Lower bounds from smaller clusters, for t π⁺ K⁻ K⁻

Four point charges move in continuous three-dimensional space, with H = Σ pᵢ²/2mᵢ + Σᵢ<ⱼ qᵢqⱼ/rᵢⱼ and ħ = 1. Particles 1 to 4 are t, K⁻, K⁻, π⁺, with charges +1, −1, −1, +1 and masses 26.58, 4.672, 4.672, 1.321 in muon masses, so that energies are in muonic hartree. Only Coulomb forces act, and nothing decays. E is the bottom of the spectrum, at zero total momentum, with identical particles symmetric in space. Labels such as 12 name groups of particles. Bound E by splitting H.

Bounds are rounded outwards (lower ones down, upper ones up), with each ν in the sums over pairs rounded down. Gaps, and percentages of them, come from the printed numbers.

If H is split into pieces, E is at least the sum of their ground energies. An attraction −g/r with kinetic energy νk²/2, where the momentum k is conjugate to the separation, has the ground energy −g²/(2ν). An isolated pair has ν = 1/mᵢ + 1/mⱼ:
attracting pairs | g | ν | energy alone
12, 13 | 1 | 1/26.58 + 1/4.672 | −1.987
24, 34 | 1 | 1/4.672 + 1/1.321 | −0.5149

Drop the repulsions (14, 23) and divide each particle's kinetic energy equally among its attractions. Rounded down, the pairs get ν₁₂ = ν₁₃ = 0.1258; ν₂₄ = ν₃₄ = 0.4855, so E ≥ −½[2 × 1/0.1258 + 2 × 1/0.4855] ≥ −10.0089. Better, particle 1 gives 0.5 to 12 and 0.5 to 13; 2 gives all to 12; 3 gives all to 13; 4 gives 0.5 to 24 and 0.5 to 34. Then ν₁₂ = ν₁₃ = 0.2328; ν₂₄ = ν₃₄ = 0.3785, and E ≥ −½[2 × 1/0.2328 + 2 × 1/0.3785] ≥ −6.9376.

At zero total momentum p₁ can be eliminated, and any combination Σcₙpₙ with cⱼ − cᵢ = 1 (and c₁ = 0) is conjugate to the separation of i and j. A semidefinite program picks
k₁₂ = p₂ + 0.094p₃ + 0.313p₄, ν₁₂ = 0.237
k₁₃ = 0.094p₂ + p₃ + 0.313p₄, ν₁₃ = 0.237
k₂₄ = −0.147p₂ + 0.047p₃ + 0.853p₄, ν₂₄ = 0.513
k₃₄ = 0.047p₂ − 0.147p₃ + 0.853p₄, ν₃₄ = 0.513
To three decimals, Σνk² is 0.251p₂² + 0.251p₃² + 0.793p₄² + 0.075p₂·p₃ + 0.075p₂·p₄ + 0.075p₃·p₄, and twice the kinetic energy is 0.252p₂² + 0.252p₃² + 0.795p₄² + 0.075p₂·p₃ + 0.075p₂·p₄ + 0.075p₃·p₄. Unrounded, the latter minus the former is positive semidefinite. So E ≥ −½[2 × 1/0.237 + 2 × 1/0.513] ≥ −6.1688.

A triple can also keep part of a repulsion. Each takes a positive part of the kinetic form, which fixes its three ν (rounded here, with their shares of the isolated values; the rest of each is spent in triples that lack that pair). Its energy is at least inf (hφ)/φ for its Hamiltonian h and any φ > 0 (Barta). Here log φ is a polynomial of 255 terms in compactified distances, and Bernstein expansions verify the infimum. With optimized shares:
123: potential −0.73/r₁₂ − 0.73/r₁₃ + 0.79/r₂₃, with ν₁₂ = 0.1711 (68%), ν₁₃ = 0.1711 (68%), ν₂₃ = 0.2360 (55%). Its pair 12 alone would have −1.557, and the triple is above −1.57637.
124 (and likewise 134): potential −0.27/r₁₂ − 0.59/r₂₄ + 0.5/r₁₄, with ν₁₂ = 0.07951 (32%), ν₂₄ = 0.34660 (36%), ν₁₄ = 0.11866 (15%). Its pair 24 alone would have −0.5022, and the triple is above −0.50692.
234: potential −0.41/r₂₄ − 0.41/r₃₄ + 0.21/r₂₃, with ν₂₄ = 0.4666 (48%), ν₃₄ = 0.4666 (48%), ν₂₃ < 0.0001. Its pair 24 alone would have −0.1801, and the triple is above −0.33927.
So E ≥ −1.57637 − 2 × 0.50692 − 0.33927 ≥ −2.9295.

Alternatively, keep all six forces. At each distance R of its nuclei, a hydrogen molecule's electrons lie above the clamped curve W(R), which includes 1/R and is bounded below separately. Let −ε(s) be the resulting lower bound on the nuclear motion sk²/2 + W, so that ε(0) = 1.1746. Let 2 and 3 play the molecule's electrons, with an inverse mass of at least a = 0.214, and keep only the relative motion of 1 and 4, whose inverse masses, rounded down, add up to ν = 0.79462. Scaling gives s = ν/a ≥ 3.7, and E ≥ −ε/a = −1.0118/0.214 ≥ −4.7281. Better, give a share θ of the whole potential to this molecule, with a = 0.2132, and the rest to a second, of opposite charges, in which 1 and 4 play the electrons, with inverse mass b = 0.03762. What is left lets the nuclei vibrate with s = (0.79462 − 2b)/a ≥ 3.3 and (0.428 − 2a)/b ≥ 0.042. So E ≥ −1.0118θ²/a − 1.1168(1 − θ)²/b, whose maximum, near θ = 0.862, is at least −4.0917. The value ε = 1.0118 isn't set by the well, but is all that is proved about W beyond R = 170.

From above, 200 correlated Gaussians give E ≤ −2.6076, in ball arithmetic. Relative to that energy:
pieces | E ≥ | gap | seconds
pairs, equal shares | −10.0089 | 284% | –
pairs, tuned shares | −6.9376 | 166% | –
pairs, mixed momenta | −6.1688 | 137% | 0.05
triples | −2.9295 | 12% | 100
one hydrogen molecule | −4.7281 | 81% | –
two hydrogen molecules | −4.0917 | 57% | –
Thus −2.9295 ≤ E ≤ −2.6076, from the row for triples. Triples close 91% of the gap that pairs leave.

The rest is uncertified. The triples' own trial energies add up to −2.8927, so up to about 11% of their gap comes from bounding them, and the rest from the splitting. With the repulsions dropped, the best triples would give about −6.06. In the Gaussian state the repulsion is 0.834 (14) and 1.28 (23), or 59% of the pairs' gap of 3.5612. Each triple's mean in that state exceeds its bound. The last column is the loss, relative to |E|, of the best splitting without that triple and its copies.
triple | mean | excess, over all copies | loss without it
123 | −1.52817 | 0.04820 | 49%
124 (×2) | −0.42140 | 0.17104 | 38%
234 | −0.23665 | 0.10262 | 8.8%

The relaxations' optimal ⟨1/r⟩, beside the Gaussian state's:
pairs | coupling | pairs' optimum | triples' optimum | Gaussians
12, 13 | −1 | 4.22 | 2.5 | 2.74
14 | +1 | dropped | 0.53 | 0.834
23 | +1 | dropped | 0.74 | 1.28
24, 34 | −1 | 1.95 | 0.99 | 0.923